16 strictly correlated electrons in a dome-shaped dot

In the continuous plane, 16 electrons have a density ρ ∝ (1 − r²/4) for r < 2. Pairs at distance d repel with w = 1/d. V is the least mean repulsion of any plan, a joint distribution of the 16 positions with density ρ.

Bounds on V are rounded outwards (lower ones down, upper ones up), and percentages come from the printed numbers unless stated otherwise.

A first bound uses only ∫r²ρ = 16·(4/3) = 64/3. As Σ_{i<j} d² = 16Σ|r_i|² − |Σr_i|², the mean d² of the 120 pairs is at most (2/15)·(64/3) ≈ 2.844, and since w is falling and convex in d², V is at least 120 times w at that d²: V ≥ 71.1.

Upper bounds. The mean number N(r) within r is 1, 2, … at r = 0.356, 0.508, 0.628, 0.732, 0.827, 0.915, 1.00, 1.08, 1.16, 1.25, 1.33, 1.41, 1.51, 1.61, 1.73. Cut ρ into 1600 thin annuli of equal weight, deal them into 100 equally likely configurations, optimize each one's angles and rotate it at random. Placing electrons at N(r) = t, 1 + t, 2 + t, … for 0 < t < 1 gives V ≤ 93.383, the zigzag t, 2 − t, 2 + t, 4 − t, 4 + t, … gives 93.297, and annealing the deal gives 93.202 (7 s).

Lower bounds. Suppose w ≥ g = u(r) + u(r′) + Σ_{l≤L} K_l(r, r′) cos lθ at all radii and mutual angles θ, where each kernel K_l is positive semidefinite. Summed over all pairs and self-pairs, its term is a sum of squared multipole moments, which average at least those of ρ (zero for l > 0). So V ≥ 15∫ρu + ½∬ρρK₀ − ½Σ∫ρK_l(r, r). A semidefinite program finds g in 20 radial splines, and interval arithmetic checks it everywhere, lowering it slightly where needed. Gaps to the best plan are relative to its repulsion:
L | unknowns | V ≥ | gap | time | g at r = r′ = 1.1
0 | 210 | 62.244 | 33% | 5 s | 0.455
1 | 420 | 80.381 | 14% | 7 s | 0.641 + 0.281 cos θ
2 | 630 | 87.538 | 6.1% | 7 s | 0.752 + 0.442 cos θ + 0.145 cos 2θ
3 | 840 | 90.729 | 2.7% | 8 s | 0.827 + 0.557 cos θ + 0.238 cos 2θ + 0.083 cos 3θ
4 | 1050 | 92.174 | 1.1% | 10 s | 0.880 + 0.642 cos θ + 0.307 cos 2θ + 0.139 cos 3θ + 0.049 cos 4θ
6 | 1470 | 93.065 | 0.15% | 14 s | 0.942 + 0.743 cos θ + 0.391 cos 2θ + 0.208 cos 3θ + 0.104 cos 4θ + 0.046 cos 5θ + 0.014 cos 6θ
8 | 1890 | 93.135 | 0.072% | 20 s | 0.960 + 0.772 cos θ + 0.416 cos 2θ + 0.230 cos 3θ + 0.122 cos 4θ + 0.060 cos 5θ + 0.025 cos 6θ + 0.008 cos 7θ + 0.001 cos 8θ
12 | 2730 | 93.137 | 0.070% | 34 s | 0.958 + 0.770 cos θ + 0.413 cos 2θ + 0.228 cos 3θ + 0.120 cos 4θ + 0.059 cos 5θ + 0.024 cos 6θ + 0.008 cos 7θ + 0.001 cos 8θ
Terms of g under 0.0005 in size are left out.

So 93.137 ≤ V ≤ 93.202. What follows is uncertified. In the best plan, multipole fluctuations account for 3% of the unrounded gap (l = 0), 6% (l = 1), 3% (l = 2), 4% (l = 3), 3% (l = 4), 5% (l = 5), 3% (l = 6) and 2% (l = 8). The rest is any other l, w − g on the plan's pairs, and discretization.

The bound's derivative approximates the Kantorovich potential v = δV/δρ; a trap −v would balance the repulsion. The last three columns are averages over the best plan, for an electron at r and for the count within r:
r | N(r) | ρ | v − v(1.9) | r² × outward force | distance to nearest neighbour | count's variance
0.16 | 0.20 | 2.5 | 8.27 | 0.03 | 0.65 | 0.2
0.28 | 0.62 | 2.5 | 8.08 | 0.15 | 0.67 | 0.2
0.54 | 2.25 | 2.4 | 7.37 | 1.07 | 0.68 | 0.5
0.72 | 3.88 | 2.2 | 6.64 | 2.34 | 0.65 | 0.5
0.87 | 5.48 | 2.1 | 5.90 | 3.99 | 0.68 | 0.3
1 | 7.00 | 1.9 | 5.18 | 5.93 | 0.72 | 0.5
1.1 | 8.22 | 1.8 | 4.57 | 7.60 | 0.70 | 0.9
1.3 | 10.66 | 1.5 | 3.29 | 10.78 | 0.76 | 0.8
1.4 | 11.84 | 1.3 | 2.66 | 12.00 | 0.79 | 0.4
1.6 | 13.93 | 0.92 | 1.49 | 14.02 | 0.85 | 0.7
1.8 | 15.42 | 0.48 | 0.467 | 15.13 | 0.95 | 0.4
1.9 | 15.85 | 0.25 | 0 | 15.43 | 0.99 | 0.1

How closely the rounded series for g follow w at r = r′ = 1.1:
θ | w | L = 1 | L = 2 | L = 4 | L = 12
15° | 3.482 | 0.912 | 1.305 | 1.889 | 2.293
30° | 1.756 | 0.884 | 1.207 | 1.565 | 1.689
45° | 1.188 | 0.840 | 1.065 | 1.187 | 1.186
60° | 0.909 | 0.782 | 0.901 | 0.884 | 0.906
75° | 0.747 | 0.714 | 0.741 | 0.707 | 0.747
90° | 0.643 | 0.641 | 0.607 | 0.622 | 0.642
105° | 0.573 | 0.568 | 0.512 | 0.571 | 0.572
120° | 0.525 | 0.501 | 0.459 | 0.520 | 0.525
150° | 0.471 | 0.398 | 0.442 | 0.453 | 0.471
180° | 0.455 | 0.360 | 0.455 | 0.455 | 0.451

Each program's dual is a relaxed pair distribution. In any plan 16 + 2⟨Σ_{i<j} cos lθ⟩ is a mean square, but these distributions need to keep it nonnegative only for l ≤ L:
l | L = 1 | L = 2 | L = 4 | L = 12 | plan
1 | 0.2 | 0.1 | 0.3 | 0.2 | 0.2
2 | −218 | 1.2 | 0.6 | 1.3 | 1.5
3 | 60 | −207 | 0.6 | 0.8 | 0.6
4 | 236 | 71 | 7 | 1.2 | 2.1
5 | −53 | 39 | −155 | 13 | 12
6 | −182 | 207 | 88 | 8 | 6